Ground-state positivity for a compass model in a field on an open chain of six sites

Each site has a spin ½ with Pauli matrices X, Y, Z, and a string is a product of these. Without a trial state, bound ⟨O⟩ from below in every ground state, for
  (a) H = −3Z₁Z₂ − X₂X₃ − 3Z₃Z₄ − X₄X₅ − 3Z₅Z₆ − 2Y₁ − Y₂ − Y₃ − Y₄ − Y₅ − 2Y₆
    O = Z₃Z₄
  (b) H = −Z₁Z₂ − 2X₂X₃ − 2Z₃Z₄ − 2Y₄Y₅ − X₅X₆ − X₁ − X₂ − X₃ − X₄ − X₅ − X₆
    O = X₂X₃

Lower bounds are rounded down. Percentages come from the rounded numbers as printed.

(a) No operator A can lower a ground state's energy E₀, so ⟨A†[H, A]⟩ = ⟨A†(H − E₀)A⟩ ≥ 0. Write Re for the Hermitian part. Squares have nonnegative means in any state. A commutator with H has mean 0 in any eigenstate. Take
  A₁ = 8X₄ + 6iZ₃Y₄ + X₅ − 2iZ₄
    [H, A₁] = −12X₂Y₃Y₄ − 48iZ₃Y₄ − 40X₄ + 12Z₃Z₄X₅ + 4Y₄X₅ − 6iY₅Z₆ + 12X₃Y₄ + 16iZ₄ + 2iZ₅
    Re(A₁†[H, A₁]) = −640 + 72X₂X₃ + 636Z₃Z₄ + 40X₄X₅ + 6Z₅Z₆ + 72Y₃ + 212Y₄ + 2Y₅ − 12X₂Y₃Y₄X₅ − 24X₂Y₃X₄ − 36Z₃Y₄Y₅Z₆ + 12X₃Y₄X₅ + 24X₃X₄ + 12Z₃Y₄Z₅ + 12Z₄Y₅Z₆ − 4Z₄Z₅
  A₂ = 3Z₃Z₄ − X₄X₅ − 2Y₄ − 3iX₂Y₃Z₄ + 3iX₃Z₄
    A₂†A₂ = 32 − 18X₂X₃ − 18Y₃ + 6X₂Y₃Y₄X₅ − 6X₃Y₄X₅ − 12X₂Y₃X₄ + 12X₃X₄
  i[H, Z₃Y₄X₅]/2 = −X₂Y₃Y₄X₅ − 3X₄X₅ + Z₃Z₄ + 3Z₃Y₄Y₅Z₆ + X₃Y₄X₅ − Z₃Y₄Z₅, whose mean is 0
  i[H, Z₃X₄]/2 = −X₂Y₃X₄ + 3Y₄ + X₃X₄ − Z₃Z₄, whose mean is 0
Let W = Re(A₁†[H, A₁]) + 4A₂†A₂ + 12(i[H, Z₃Y₄X₅]/2) − 72(i[H, Z₃X₄]/2), and compare it with O term by term:
operator | coefficient in W | in 720·O
Z₃Z₄ | 636 + 12 − 72·(−1) = 720 | 720
X₂X₃ | 72 + 4·(−18) = 0 | 0
X₄X₅ | 40 + 12·(−3) = 4 | 0
Z₅Z₆ | 6 | 0
Y₃ | 72 + 4·(−18) = 0 | 0
Y₄ | 212 − 72·3 = −4 | 0
Y₅ | 2 | 0
X₂Y₃Y₄X₅ | −12 + 4·6 + 12·(−1) = 0 | 0
X₂Y₃X₄ | −24 + 4·(−12) − 72·(−1) = 0 | 0
Z₃Y₄Y₅Z₆ | −36 + 12·3 = 0 | 0
X₃Y₄X₅ | 12 + 4·(−6) + 12 = 0 | 0
X₃X₄ | 24 + 4·12 − 72 = 0 | 0
Z₃Y₄Z₅ | 12 + 12·(−1) = 0 | 0
Z₄Y₅Z₆ | 12 | 0
Z₄Z₅ | −4 | 0
1 | −640 + 4·32 = −512 | 0
So 720·O = W + 512 − 4X₄X₅ − 6Z₅Z₆ + 4Y₄ − 2Y₅ − 12Z₄Y₅Z₆ + 4Z₄Z₅. As ⟨W⟩ ≥ 0 and no string's mean exceeds 1 in size, ⟨O⟩ ≥ (512 − 4 − 6 − 4 − 2 − 12 − 4)/720 = 2/3 ≥ 0.6666.

Numerically (uncertified) the mean is 0.794, of which the bound proves 84%.

(b) Take
  A₁ = 7Z₂ − 2iY₂X₃ + Z₁ − 5iY₂ + 2Z₂X₃
    [H, A₁] = −18Z₂ + 10Z₁X₂ + 32iY₂X₃ − 24Z₂X₃ + 22iY₂ − 8Y₂Y₃Z₄ − 8iZ₂Y₃Z₄ + 2iY₁ + 4Z₁X₂X₃
    Re(A₁†[H, A₁]) = −348 + 40Z₁Z₂ + 16Z₁Z₂X₃ + 428X₂X₃ − 408X₃ + 366X₂ + 32Z₃Z₄ − 32X₂Z₃Z₄ + 2X₁ − 8Z₁Y₂Y₃Z₄ − 4Y₁Y₂X₃ − 10Y₁Y₂
  A₂ = Y₃ + 2iX₂Z₃ + Z₁Z₂Y₃ + 5X₂Y₃ + 9iZ₃
    [H, A₂] = −26Y₃ − 8iZ₁Y₂Y₃ − 2iZ₁Z₂Z₃ − 14iX₂Z₃ − 22iZ₃ − 40X₂Y₃ + 4iX₃Z₄ + 4iZ₁Z₂X₃Z₄ + 20iX₂X₃Z₄ + 2iY₁Z₂Y₃ + 4Z₁Y₂Z₃
    Re(A₂†[H, A₂]) = −452 + 4Z₁Z₂ − 12Z₁Z₂X₃ + 540X₂X₃ + 408X₃ − 348X₂ + 108Z₃Z₄ + 8Z₁Z₂Z₃Z₄ + 40X₂Z₃Z₄ + 2X₁ + 8Z₁Y₂Y₃Z₄ − 4Y₁Y₂X₃ + 10Y₁Y₂
  i[H, Z₁Y₂X₃]/2 = −X₂X₃ + 2Z₁Z₂ + 2Z₁Y₂Y₃Z₄ − Y₁Y₂X₃ + Z₁Z₂X₃, whose mean is 0
Let W = Re(A₁†[H, A₁]) + Re(A₂†[H, A₂]) − 4(i[H, Z₁Y₂X₃]/2):
operator | in W | in 972·O
X₂X₃ | 428 + 540 − 4·(−1) = 972 | 972
Z₁Z₂ | 40 + 4 − 4·2 = 36 | 0
Z₁Z₂X₃ | 16 − 12 − 4 = 0 | 0
X₃ | −408 + 408 = 0 | 0
X₂ | 366 − 348 = 18 | 0
Z₃Z₄ | 32 + 108 = 140 | 0
X₂Z₃Z₄ | −32 + 40 = 8 | 0
X₁ | 2 + 2 = 4 | 0
Z₁Y₂Y₃Z₄ | −8 + 8 − 4·2 = −8 | 0
Y₁Y₂X₃ | −4 − 4 − 4·(−1) = −4 | 0
Y₁Y₂ | −10 + 10 = 0 | 0
Z₁Z₂Z₃Z₄ | 8 | 0
1 | −348 − 452 = −800 | 0
So 972·O = W + 800 − 36Z₁Z₂ − 18X₂ − 140Z₃Z₄ − 8X₂Z₃Z₄ − 4X₁ + 4Y₁Y₂X₃ − 8Z₁Z₂Z₃Z₄ + 8Z₁Y₂Y₃Z₄. Thus ⟨O⟩ ≥ (800 − 36 − 18 − 140 − 8 − 4 − 4 − 8 − 8)/972 = 287/486 ≥ 0.5905.

Numerically the mean is 0.883, of which the bound proves 67%.